Laser alignment of 2-methylpyrrole at 20 GW/cm²

Treat 2-methylpyrrole (SMILES Cc1ccc[nH]1) as a rigid rotor with polarizabilities 12.4, 10.44 and 6.79 Å³ along its principal axes of inertia a, b and c (B3LYP/def2-SVPD), in a linearly polarized, nonresonant laser. With no angular momentum about the polarization, a state is a function of the polarization's direction n = (x, y, z) in that frame. In GHz, with L = −i n×∇ on the unit sphere, rounded rotational constants, a coupling of 0.3163 per Å³·GW/cm² and an isotropic shift dropped,

H = 8.54 L_x² + 3.42 L_y² + 2.48 L_z² − 35.5x² − 23.1y².

Ignoring nuclear spin, bound the ground level E, the distance δ to the lowest level that is odd under n → −n, and the alignment ⟨x²⟩. All claims are about this model, not about experiment.

Bounds, including derived ones, are rounded outwards (lower ones down, upper ones up). Percentages come from the printed numbers.

Write X = x², Y = y² and Z = z², so that X + Y + Z = 1. Since ‖(iL_x − w·yz)ψ‖² ≥ 0, L_x² ≥ w(Z − Y) − w²YZ for any real w, and cyclically for the other axes. The choices w = (−0.65, 2.42, −1.77) give

8.54 L_x² ≥ −5.551(Z − Y) − 3.60815YZ,
3.42 L_y² ≥ 8.2764(X − Z) − 20.028888ZX,
2.48 L_z² ≥ −4.3896(Y − X) − 7.769592XY,

so H ≥ U ≈ −22.834X − 21.939Y − 13.827Z − 3.608YZ − 20.029ZX − 7.77XY. A quadratic on a triangle is lowest at a corner, or at a stationary point of an edge or of the inside. The corners give −22.834, −21.939 and −13.827, and the stationary points −24.350 at (0.725, 0, 0.275), −24.354 at (0.558, 0.442, 0) and −24.376 at (0.632, 0.234, 0.134). Hence E ≥ −24.38, where the potential alone gives −35.5.

The table shows what each square is worth, with the other w's optimized again. If the w's add to zero, U is the local energy of the exponential of a quadratic form, as in Barta's method. Slack is the distance to the best upper bound below, −23.0195984, relative to the zero-point energy 12.5.

choice | bound | slack
all three free | −24.38 | 11%
sum zero: (−0.65, 2.4, −1.75) | −24.38 | 11%
without 8.54 L_x² | −25.23 | 18%
without 3.42 L_y² | −28.24 | 42%
without 2.48 L_z² | −26.41 | 27%

Here the third free parameter gains almost nothing over Barta's form.

From above, |x|² has ⟨x²⟩ = 5/7 and energy 5.9·4/3 − 35.5·5/7 − 23.1/7, so E ≤ −20.79, too high by 18% of the zero-point energy. To converge, keep the spherical harmonics of one parity up to degree J (Ritz's upper bound), and among the rest replace the potential by −35.5. That lowers H and leaves only degree J + 2 coupled, while higher degrees lie above 2.48(J + 4)(J + 5) − 35.5.

J (even, odd) | E | odd level | δ | time
0, 1 | [−26.3, −19.5] | [−22.1, −20.0] | [−2.6, 6.3] | 10 ms
2, 3 | [−23.06, −22.90] | [−21.340, −21.318] | [1.56, 1.75] | 10 ms
4, 5 | [−23.01969, −23.01890] | [−21.336643, −21.336580] | [1.68225, 1.68311] | 20 ms
6, 7 | [−23.0195997, −23.0195984] | [−21.336636941, −21.336636875] | [1.68296, 1.68297] | 20 ms

This passes the three squares at J = 2. Without the laser δ would be 5.9, so it is now 0.29 of that. E is concave in the coefficient 35.5 of −x², with slope −⟨x²⟩. It is at least −22.7877 at 35.1 and −23.2532 at 35.9, and at most −23.0195 midway. So (−22.7877 + 23.0195)/0.4 ≤ ⟨x²⟩ ≤ (−23.0195 + 23.2532)/0.4, and the a axis of 2-methylpyrrole has 0.5795 ≤ ⟨x²⟩ ≤ 0.5843. The last Ritz state has means (0.582, 0.236, 0.183) for (X, Y, Z), uncertified.

Gaps and ratios use the printed bounds unless stated. Intermediate decimals and uncertified values are each rounded from full precision.